Anderson's cluster bound for the Ising model in a tilted field on the infinite kagome lattice

Each site is bonded to its four nearest neighbours. With Pauli matrices, H = Σ J ZᵢZⱼ − Σ h Xᵢ − Σ b Zᵢ. Enclose the ground-state energy per site, e₀, for
  (a) J = −1; h = 1; b = 1
  (b) J = −1; h = 2; b = 1

Bounds are rounded outwards (lower ones down, upper ones up). Percentages come from the rounded numbers as printed.

(a) The lattice contains a bow tie, with bonds 1–2, 1–3, 2–3, 3–4, 3–5, 4–5. Let K be the same model on this cluster, with J = −2; h = 2 on site 3 and 1 elsewhere; b = 2 on site 3 and 1 elsewhere. Its couplings total ΣJ = −12, Σh = 6, Σb = 6, which is what H has for 6 sites, counting half of each bond at a site. The lattice's symmetries reach every site and every bond, so all copies of K add up to a multiple of H. Hence e₀ is at least K's lowest level divided by that number of sites.

No off-diagonal element is positive, so by Perron–Frobenius some ground state is nonnegative and has every symmetry. Up to the site permutations (1 4 2 5) and (1 2), the amplitudes (with their weights) are ψ₁ on ↑↑↑↑↑ (1), ψ₂ on ↓↑↑↑↑ (4), ψ₃ on ↑↑↓↑↑ (1), ψ₄ on ↓↓↑↑↑ (2), ψ₅ on ↓↑↓↑↑ (4), ψ₆ on ↓↑↑↓↑ (4), ψ₇ on ↓↓↓↑↑ (2), ψ₈ on ↓↓↑↓↑ (4), ψ₉ on ↓↑↓↓↑ (4), ψ₁₀ on ↓↓↓↓↑ (4), ψ₁₁ on ↓↓↑↓↓ (1), ψ₁₂ on ↓↓↓↓↓ (1). The weight w counts the configurations that share an amplitude. K is symmetric for the squared norm Σ wψ², and ⟨K⟩ = Σ wψ(Kψ)/Σ wψ². On the amplitudes, K acts as
  (Kψ)₁ = −18ψ₁ − 4ψ₂ − 2ψ₃
  (Kψ)₂ = −ψ₁ − 8ψ₂ − ψ₄ − 2ψ₅ − 2ψ₆
  (Kψ)₃ = −2ψ₁ + 2ψ₃ − 4ψ₅
  (Kψ)₄ = −2ψ₂ − 6ψ₄ − 2ψ₇ − 2ψ₈
  (Kψ)₅ = −2ψ₂ − ψ₃ + 4ψ₅ − ψ₇ − 2ψ₉
  (Kψ)₆ = −2ψ₂ + 2ψ₆ − 2ψ₈ − 2ψ₉
  (Kψ)₇ = −2ψ₄ − 2ψ₅ − 2ψ₇ − 2ψ₁₀
  (Kψ)₈ = −ψ₄ − 2ψ₆ + 4ψ₈ − 2ψ₁₀ − ψ₁₁
  (Kψ)₉ = −2ψ₅ − 2ψ₆ + 6ψ₉ − 2ψ₁₀
  (Kψ)₁₀ = −ψ₇ − 2ψ₈ − 2ψ₉ − ψ₁₂
  (Kψ)₁₁ = −4ψ₈ + 6ψ₁₁ − 2ψ₁₂
  (Kψ)₁₂ = −4ψ₁₀ − 2ψ₁₁ − 6ψ₁₂
For any positive ψ, the lowest level is a weighted average of the entry-by-entry ratios Kψ/ψ, as the overlap of ψ with that nonnegative ground state shows. So the least ratio is a lower bound (Barta). ψ = (77, 8, 8, 2, 2, 1, 1, 1, 1, 1, 1, 1) gives Kψ = (−1434, −149, −146, −32, −19, −18, −12, −3, −2, −6, 0, −12), so e₀ ≥ (−149/8)/6 = −149/48 ≥ −3.1042.

For an upper bound, give every site the unnormalized amplitudes (9, 1) on ↑, ↓, with ⟨Z⟩ = 40/41 and ⟨X⟩ = 9/41. With 2 bonds per site, e₀ ≤ −2·(40/41)·(40/41) − 9/41 − 40/41 = −5209/1681 ≤ −3.0987.

Hence −3.1042 ≤ e₀ ≤ −3.0987, a gap of 0.18% of the trial energy's depth below the spectrum's mean (at 0).

(b) The lattice contains a star with four arms, with bonds 1–2, 1–3, 1–4, 1–5. Let K be the same model on this cluster, with J = −4; h = 8 on site 1 and 2 elsewhere; b = 4 on site 1 and 1 elsewhere. Its couplings total ΣJ = −16, Σh = 16, Σb = 8, which is what H has for 8 sites.

Up to the site permutations (2 3 4 5) and (2 3), the amplitudes (with their weights) are ψ₁ on ↑↑↑↑↑ (1), ψ₂ on ↓↑↑↑↑ (1), ψ₃ on ↑↓↑↑↑ (4), ψ₄ on ↓↓↑↑↑ (4), ψ₅ on ↑↓↓↑↑ (6), ψ₆ on ↓↓↓↑↑ (6), ψ₇ on ↑↓↓↓↑ (4), ψ₈ on ↓↓↓↓↑ (4), ψ₉ on ↑↓↓↓↓ (1), ψ₁₀ on ↓↓↓↓↓ (1). Now
  (Kψ)₁ = −24ψ₁ − 8ψ₂ − 8ψ₃
  (Kψ)₂ = −8ψ₁ + 16ψ₂ − 8ψ₄
  (Kψ)₃ = −2ψ₁ − 14ψ₃ − 8ψ₄ − 6ψ₅
  (Kψ)₄ = −2ψ₂ − 8ψ₃ + 10ψ₄ − 6ψ₆
  (Kψ)₅ = −4ψ₃ − 4ψ₅ − 8ψ₆ − 4ψ₇
  (Kψ)₆ = −4ψ₄ − 8ψ₅ + 4ψ₆ − 4ψ₈
  (Kψ)₇ = −6ψ₅ + 6ψ₇ − 8ψ₈ − 2ψ₉
  (Kψ)₈ = −6ψ₆ − 8ψ₇ − 2ψ₈ − 2ψ₁₀
  (Kψ)₉ = −8ψ₇ + 16ψ₉ − 8ψ₁₀
  (Kψ)₁₀ = −8ψ₈ − 8ψ₉ − 8ψ₁₀
ψ = (81, 16, 17, 5, 4, 2, 2, 2, 1, 2) gives Kψ = (−2208, −432, −464, −130, −108, −52, −30, −36, −16, −40), so e₀ ≥ (−464/17)/8 = −58/17 ≥ −3.4118.

For an upper bound, give every site the unnormalized amplitudes (5, 1) on ↑, ↓, with ⟨Z⟩ = 12/13 and ⟨X⟩ = 5/13. With 2 bonds per site, e₀ ≤ −2·(12/13)·(12/13) − 2·(5/13) − 12/13 = −574/169 ≤ −3.3964.

Hence −3.4118 ≤ e₀ ≤ −3.3964, a gap of 0.45% of the trial energy's depth below the spectrum's mean (at 0).